Casimir inequalities for a spin-½ Heisenberg strip with three sites, one triangle and one square per cell

Each cell n ∈ ℤ has spins aₙ, bₙ and cₙ of length ½ (ħ = 1), and

H = Σₙ [2 (aₙ·bₙ + aₙ·aₙ₊₁ + bₙ·bₙ₊₁) + aₙ·cₙ + bₙ·cₙ].

Bound the ground-state energy per cell, e, in exact rationals by adding angular momenta.

Bounds and percentage ranges are rounded outwards (lower ends down, upper ends up), but a fraction's decimal after ≈ is rounded to the nearest. The gap and percentages come from the printed bounds.

Averaged over n, let x = ⟨aₙ·bₙ⟩, y = ⟨aₙ·cₙ + bₙ·cₙ⟩/2 and z = ⟨aₙ·aₙ₊₁ + bₙ·bₙ₊₁⟩/2, so that e = 2x + 2y + 4z. A block here is two groups of spins, with one coupling inside each and one between them. The pairs in a group of total length A add up to [A(A + 1) − Σs(s + 1)]/2, and groups of lengths A ≥ B have a scalar product in [−B(A + 1), AB]. A block's lowest level, averaged over its images under the lattice's symmetries, is a linear inequality on the means, and a linear program combines these.

Single bonds give x ≥ −3/4, y ≥ −3/4 and z ≥ −3/4, so e ≥ −3/2 − 3/2 − 3 = −6.

Blocks of three spins:
- (a₁ + b₁ + c₁)² ≥ 3/4 (spin ½ or more) puts its three pairs' sum at or above (3/4 − 3×3/4)/2, so x + 2y ≥ −3/4 (the last optimum had −9/4).
- a₁·(b₁ + a₂) ≥ −½×(1 + 1), so x + z ≥ −1 (was −3/2).
- a₂·(a₁ + a₃) ≥ −½×(1 + 1), so z ≥ −1/2 (was −3/4).
Then e = (x + 2y) + (x + z) + 3z ≥ −3/4 − 1 − 3/2 = −13/4 = −3.25. An optimal point is x = −1/2, y = −1/8, z = −1/2.

Blocks of four spins:
- a₂·(a₁ + b₂ + a₃) ≥ −½×(3/2 + 1), so x + 2z ≥ −5/4 (was −3/2).
Then e = (x + 2y) + (x + 2z) + 2z ≥ −3/4 − 5/4 − 1 = −3. An optimal point is x = −1/4, y = −1/4, z = −1/2. Such blocks of five or six gain nothing in x, y and z alone.

Bring in the uncoupled p = ⟨aₙ·cₙ₊₁ + bₙ·cₙ₊₁ + cₙ·aₙ₊₁ + cₙ·bₙ₊₁⟩/4, q = ⟨aₙ·bₙ₊₁ + bₙ·aₙ₊₁⟩/2 and r = ⟨aₙ·aₙ₊₂ + bₙ·bₙ₊₂⟩/2, which must cancel in the end:
- With a₁ + b₂ + c₂ + a₃ of length 0, 1 or 2, 4 a₂·(a₁ + b₂ + c₂ + a₃) + a₁·b₂ + a₁·c₂ + a₁·a₃ + b₂·c₂ + b₂·a₃ + c₂·a₃ is at least 0 − 3/2 = −3/2, −4 − 1/2 = −9/2 or −6 + 3/2 = −9/2, so 4x + 5y + 8z + 2p + 2q + r ≥ −9/2.
- With b₁ + c₁ of length 0 or 1, −2 a₂·(b₁ + c₁) + b₁·c₁ is at least 0 − 3/4 = −3/4 or −1 + 1/4 = −3/4, so y − 2p − 2q ≥ −3/4.
- a₁·a₃ ≤ ½×½, so r ≤ 1/4.
Then e = (1/3)(4x + 5y + 8z + 2p + 2q + r) + (2/3)(x + 2z) + (1/3)(y − 2p − 2q) − (1/3)r ≥ −3/2 − 5/6 − 1/4 − 1/12 = −8/3 ≈ −2.6667. An optimal point is x = −1/4, y = −1/12, z = −1/2, p = 1/12, q = 1/4, r = 1/4.

All two-group blocks of up to six among seven consecutive spins (ordered a₁, b₁, c₁, a₂, …), with 10 unknowns, give e ≥ −117/44 ≈ −2.6591 from 7 inequalities, a separate certificate that is not printed. The uncoupled p, q and r were picked with hindsight, by trying subsets of the means in this program's certificate.

From above, take products of blocks in which two groups at full length are coupled to their least total spin. The projection theorem gives the moments, and a bond between blocks has their product. Periods of 1, 2 and 3 cells were searched.
- Single spins, repeated every two cells: point a₁, c₁, b₂, c₂ up and b₁, a₂ down. Then x = −1/4, y = (−2×1/4 + 2×1/4)/4 = 0 and z = −1/4, so e ≤ −3/2 = −1.5.
- Pairs: nothing lower was found.
- Up to five spins, repeated every two cells: couple a₁ + b₂ (spin 1) with b₁ + a₂ (spin 1) to a singlet, so that, for example, ⟨a₁·b₁⟩ = −1/2; point c₁, c₂ up. Then x = −1/2, y = 0 and z = (−2×1/2 + 2×0)/4 = −1/4, so e ≤ −2.

Numerically, weighted clusters of 13 spins certify e ≥ −2.466 (2 s for the best cluster tried), and a matrix-product state of bond dimension 32 certifies e ≤ −2.373 (1 s). The gap between the rational bounds −117/44 (from all two-group blocks) and −2 is 0.659, about 28% of |e| ≈ 2.373. By the numerical bounds, the rational lower bound's own error is 29 to 44% of that gap.

The matrix-product state has x = −0.4005, y = −0.0719, z = −0.3571, p = 0.0420, q = 0.1962 and r = 0.1473 (uncertified). Its excess over −8/3, which includes its own error, is the sum of each inequality's slack times its multiplier:

inequality | slack | multiplier | product
4x + 5y + 8z + 2p + 2q + r ≥ −9/2 | 0.3054 | 1/3 | 0.1018
x + 2z ≥ −5/4 | 0.1353 | 2/3 | 0.0902
y − 2p − 2q ≥ −3/4 | 0.2017 | 1/3 | 0.0672
r ≤ 1/4 | 0.1027 | 1/3 | 0.0342

These products, from the rounded means, add up to 0.2934.

With coupling J on the x and z bonds, e = Jx + 2y + 2Jz. Keep to coupled pairs. Other blocks then matter too:
- c₁·(a₁ + b₁) ≥ −½×(1 + 1), so y ≥ −1/2.
- a₂·(a₁ + c₂ + a₃) ≥ −½×(3/2 + 1), so y + 2z ≥ −5/4.

J | optimal x, y, z | e ≥
0 to 2/3 | 1/4, −1/2, −3/8 | −1 − (1/2)J
2/3 to 4 | −1/4, −1/4, −1/2 | −1/2 − (5/4)J